The best order of 7 unequal screened charges in a linear harmonic trap

7 classical particles move on the x axis: 4 of kind A (charge q = 2, trap energy x²), 2 of kind B (charge q = 3, trap energy 1.5x²) and 1 of kind C (charge q = 9, trap energy 4.5x²). A pair at distance r adds qq′ exp(−r)/r. Find the order in the ground state, and enclose its energy E₀.

Bounds, including the cost of other orders, are rounded outwards (lower ones down, upper ones up), and the closest rival's energy down and its slack up. Percentages come from the printed bounds.

Clusters first. Write each trap energy as kx²/2. The k total 23, so Lagrange's identity bounds the trap energy below by Σ_pairs kk′r²/46, and each pair can be minimized alone.
pair | number | energy | best r | minimum
AA | 6 | (2/23)r² + 4 exp(−r)/r | 2.072 | 0.6164
AB | 8 | (3/23)r² + 6 exp(−r)/r | 2.072 | 0.9247
AC | 4 | (9/23)r² + 18 exp(−r)/r | 2.072 | 2.7740
BB | 1 | (9/46)r² + 9 exp(−r)/r | 2.072 | 1.3870
BC | 2 | (27/46)r² + 27 exp(−r)/r | 2.072 | 4.1609
So E₀ ≥ 31.90. The sum of a triple's three such pair energies has the minimum (certified as below) AAA 2.395 (×4), ABA 3.087 (×12), ACA 6.938 (×6), ABB 4.110 (×4), ACB 8.985 (×8), BCB 11.346 (×1). Each pair lies in 5 triples, and dividing the total by 5 gives E₀ ≥ 37.58. The 35 clusters of 4, divided by 10, give 44.08. The 21 clusters of 5, divided by 10, give 48.99.

In a fixed order each pair energy is convex in x′ − x, so it lies above its tangent at trial positions, a constant force qq′ e⁻ʳ(1 + r)/r². The particles then decouple. With G the net force on one from the others, minimizing kx²/2 − Gx gives E ≥ E_trial − Σ (kx − G)²/(2k) for that whole order. Take AABCBAA at −2.94, −2.09, −1.25, 0, 1.25, 2.09, 2.94. For each later particle, a row gives the distance, the pair energy and the force on that particle.
A₁ | 0.85, 2.0114, 4.378 | 1.69, 0.6551, 1.043 | 2.94, 0.3237, 0.434 | 4.19, 0.0217, 0.027 | 5.03, 0.0052, 0.006 | 5.88, 0.0019, 0.002
A₂ | 0.84, 3.0836, 6.755 | 2.09, 1.0652, 1.575 | 3.34, 0.0637, 0.083 | 4.18, 0.0146, 0.018 | 5.03, 0.0052, 0.006
B₃ | 1.25, 6.1885, 11.139 | 2.5, 0.2955, 0.414 | 3.34, 0.0637, 0.083 | 4.19, 0.0217, 0.027
C₄ | 1.25, 6.1885, 11.139 | 2.09, 1.0652, 1.575 | 2.94, 0.3237, 0.434
B₅ | 0.84, 3.0836, 6.755 | 1.69, 0.6551, 1.043
A₆ | 0.85, 2.0114, 4.378
particle | G | kx | slack
A₁ | −5.89 | −5.88 | 2.5×10⁻⁵
A₂ | −4.059 | −4.18 | 0.0037
B₃ | −3.865 | −3.75 | 0.0022
C₄ | 0 | 0 | 0
B₅ | 3.865 | 3.75 | 0.0022
A₆ | 4.059 | 4.18 | 0.0037
A₇ | 5.89 | 5.88 | 2.5×10⁻⁵
The rows' pair energies sum to 3.019 + 4.2323 + 6.5694 + 7.5774 + 3.7387 + 2.0114, and the trap adds 30.7109. The minimum for AABCBAA is therefore in [57.847, 57.860].

trial for AABCBAA | lower | upper | gap/E₀
equal spacing 1 from −3, matched to the equilibrium | 3 | 61 | 100%
equilibrium rounded to 0.1 | 55.8 | 58.1 | 4.0%
equilibrium rounded to 0.01 | 57.847 | 57.860 | 0.022%
equilibrium rounded to 0.001 | 57.85841 | 57.85861 | 0.00035%
Measured from the final upper bound, the cluster bounds leave 45%, 35%, 24% and 15%.

The closest rival, AABCABA, taken at −2.94, −2.09, −1.25, 0, 1.12, 1.94, 2.91, has the unbalanced forces −0.009, 0.123, −0.109, −0.261, 0.375, −0.202, 0.013, so it can't go below its energy less its slack, 58.058 − 0.052 = 58.006. Certifying all 54 orders (up to reflection) at their equilibria, in interval arithmetic, took 0.1 s. The table has the lowest 14 and the highest two.
rank | order | spacings | E, at least
1 | AABCBAA | 0.85, 0.84, 1.25, 1.25, 0.84, 0.85 | 57.85859
2 | AABCABA | 0.85, 0.84, 1.25, 1.13, 0.81, 0.97 | 58.056
3 | AAACBBA | 0.85, 0.73, 1.15, 1.23, 0.91, 0.97 | 58.081
4 | ABACABA | 0.97, 0.81, 1.13, 1.13, 0.81, 0.97 | 58.254
5 | AAABCBA | 0.84, 0.71, 0.76, 1.21, 1.33, 1.00 | 58.528
6 | AABACBA | 0.84, 0.82, 0.76, 1.09, 1.33, 1.00 | 58.571
7 | AABBCAA | 0.84, 0.82, 0.85, 1.21, 1.24, 0.88 | 58.610
8 | AABCAAB | 0.85, 0.83, 1.25, 1.12, 0.70, 0.89 | 58.629
9 | AAACBAB | 0.85, 0.73, 1.15, 1.23, 0.80, 0.89 | 58.636
10 | AAACABB | 0.85, 0.73, 1.15, 1.11, 0.78, 1.01 | 58.780
11 | ABACAAB | 0.97, 0.81, 1.13, 1.12, 0.70, 0.89 | 58.827
12 | ABAACBA | 0.96, 0.78, 0.65, 1.08, 1.33, 0.99 | 58.89
13 | AACBABA | 0.88, 1.24, 1.20, 0.75, 0.79, 0.96 | 58.90
14 | AACABBA | 0.88, 1.24, 1.08, 0.74, 0.89, 0.96 | 58.93
53 | BAAAABC | 0.86, 0.66, 0.61, 0.60, 0.70, 1.21 | 65.48
54 | BBAAAAC | 0.98, 0.74, 0.60, 0.59, 0.61, 1.08 | 65.80
The first equilibrium's energy is at most 57.85860. So 57.85859 ≤ E₀ ≤ 57.85860, and the ground state is AABCBAA. Any inequivalent order costs at least 0.19 more, about 0.33% of E₀.